A static Holstein distortion of the t–J model on the dimerized chain at n = 1/4

Spin-½ electrons move on an infinite one-dimensional lattice with sites A, B, C and D in each cell, and the operators c are projected so that no site is doubly occupied. Each cell's bonds, with the far end's cell offset in brackets, are of two types:
  α (strong): A–B, C–D, with t = 1, J = 0.5
  β (weak): B–C, D–A(1), with t = 0.5, J = 0.12
Each site has two bonds.

  H = Σ_bonds [−t T_ij + J(S_i·S_j − (1/4) n_i n_j)],

with T_ij = Σ_σ (c†_iσ c_jσ + h.c.), n_i = n_i↑ + n_i↓ and S_i the spin at i. There are n = 1/4 electrons per site, or 1 per cell, and e is the ground-state energy per site. A static distortion adds u n_i to H on A and B, and subtracts it on C and D, at an elastic cost Ku² per site, with |u| ≤ 4. For which K does the minimum of Φ = e(u) + Ku² provably lie at u ≠ 0, and where?

Bounds on e, Φ and |u| are rounded outwards (lower ones down, upper ones up), and the limits on K down. Gaps come from the printed numbers.

Lower bounds come from Anderson's argument. In a symmetry-averaged state equivalent terms have equal means, so one cell of H − μ Σ n_i has the same mean as any cluster operator h with the same total coefficient for each type of term. That mean is at least the lowest level of h over all particle numbers. All sites are equivalent. At u ≠ 0 only the symmetries that keep the distortion count, so some types split. The coefficients are optimized on the sites A0 B0 C0 D0 A1, and then on A0 B0 C0 D0 A1 B1 C1 D1 A2 B2, there with T_ij and S_i·S_j allowed on further pairs, in 4 s a point. Sites are named by position, so B1 is site B of cell 1. Upper bounds are from matrix-product states of bond dimension up to 56. The gap between the two is given relative to the energy 0.3393 that the undistorted trial state gains over uncorrelated sites, filled at random. At u = 0 these have energy −0.0048.

At u = 0, with sites numbered from 1 as listed, the coefficients on five sites, at μ = −1.13, round to
  h = −0.76 T_12 − 1.24 T_34 − 0.62 T_23 − 0.38 T_45 + 0.44 S_1·S_2 + 0.56 S_3·S_4 + 0.13 S_2·S_3 + 0.11 S_4·S_5 − 0.05 n_1 n_2 − 0.2 n_3 n_4 − 0.05 n_2 n_3 − 0.01 n_4 n_5 + 0.54 n_1 + 1.05 n_2 + 1.48 n_3 + 1.28 n_4 + 0.17 n_5.
With 0, 1, 2, … electrons the lowest levels are about 0.00, −0.302, −0.304, 0.08, 1.27, 3.45. The proved minimum gives e ≥ [−0.3039 − 1.13]/4 ≥ −0.3585. A separate certificate, not shown, has less rounded coefficients, and its own minimum over all particle numbers gives −0.3582.

At u = 2, the coefficients on five sites, at μ = −1.7, round to
  h = −T_12 − T_34 − 0.72 T_23 − 0.28 T_45 + 0.5 S_1·S_2 + 0.5 S_3·S_4 − 0.31 S_2·S_3 + 0.55 S_4·S_5 − 0.125 n_1 n_2 − 0.125 n_3 n_4 + 0.54 n_2 n_3 − 0.6 n_4 n_5 + 0.22 n_1 + 5.95 n_2 + 1.23 n_5 − 0.28 n_3 − 0.32 n_4.
The levels are about 0.00, −1.354, −1.352, −1.18, −0.63, 5.57. The proved minimum gives e ≥ [−1.3541 − 1.7]/4 ≥ −0.7636.

The table's other lower bounds, including all those on 10 sites, come from separate certificates that are not shown. Unless stated otherwise, what follows uses the better lower bound in each row.
u | lower bound, 5 sites | lower bound, 10 sites | upper bound | gap
0 | −0.3582 | −0.3477 | −0.3441 | 1.1%
0.25 | −0.3759 | −0.3681 | – | –
0.5 | −0.4168 | −0.4125 | −0.4121 | 0.12%
1 | −0.5244 | −0.5228 | −0.5226 | 0.059%
1.5 | −0.6424 | −0.6415 | −0.6413 | 0.059%
2 | −0.7636 | −0.7629 | −0.7628 | 0.029%
2.5 | −0.8862 | −0.8858 | −0.8856 | 0.059%
3 | −1.0095 | −1.0092 | −1.0090 | 0.059%
4 | −1.2573 | −1.2571 | – | –

The lattice distorts if some trial state has Φ below the lower bound at u = 0:
  u = 0.5: (−0.3477 + 0.4121)/0.5² proves it for K < 0.257
  u = 1: (−0.3477 + 0.5226)/1² proves it for K < 0.174
  u = 1.5: (−0.3477 + 0.6413)/1.5² proves it for K < 0.130
  u = 2: (−0.3477 + 0.7628)/2² proves it for K < 0.103
  u = 2.5: (−0.3477 + 0.8856)/2.5² proves it for K < 0.086
  u = 3: (−0.3477 + 1.0090)/3² proves it for K < 0.073
So u ≠ 0 for every K < 0.257. The bound from five sites would reach K < 0.215. If the trial energy at u = 0 were exact, the limit would be 0.272.

A symmetry reverses u, and e is concave in u since H is linear in it. So between grid points e lies above the chords of the lower bounds. At K = 0.21 the best trial state has Φ ≤ −0.4121 + 0.21 × 0.5² ≤ −0.3596.
range of u | slope of the chord | Φ is at least | verdict
0 to 0.25 | −0.0816 | −0.3557 | excluded
0.25 to 0.5 | −0.1776 | −0.3613 | possible
0.5 to 1 | −0.2206 | −0.3602 | possible
1 to 1.5 | −0.2374 | −0.3128 | excluded
1.5 to 2 | −0.2428 | −0.1690 | excluded
2 to 2.5 | −0.2458 | 0.0771 | excluded
2.5 to 3 | −0.2468 | 0.4267 | excluded
3 to 4 | −0.2479 | 0.8808 | excluded
Solving for the crossings, and rounding outwards, leaves 0.33 ≤ |u| ≤ 0.58.

At K = 0.14, u = 1 gives Φ ≤ −0.3826, which leaves 0.57 ≤ |u| ≤ 1.01. At K = 0.4, u = 0 gives Φ ≤ −0.3441, which leaves |u| ≤ 0.25. At K = 1, u = 0 gives Φ ≤ −0.3441, which leaves |u| ≤ 0.12.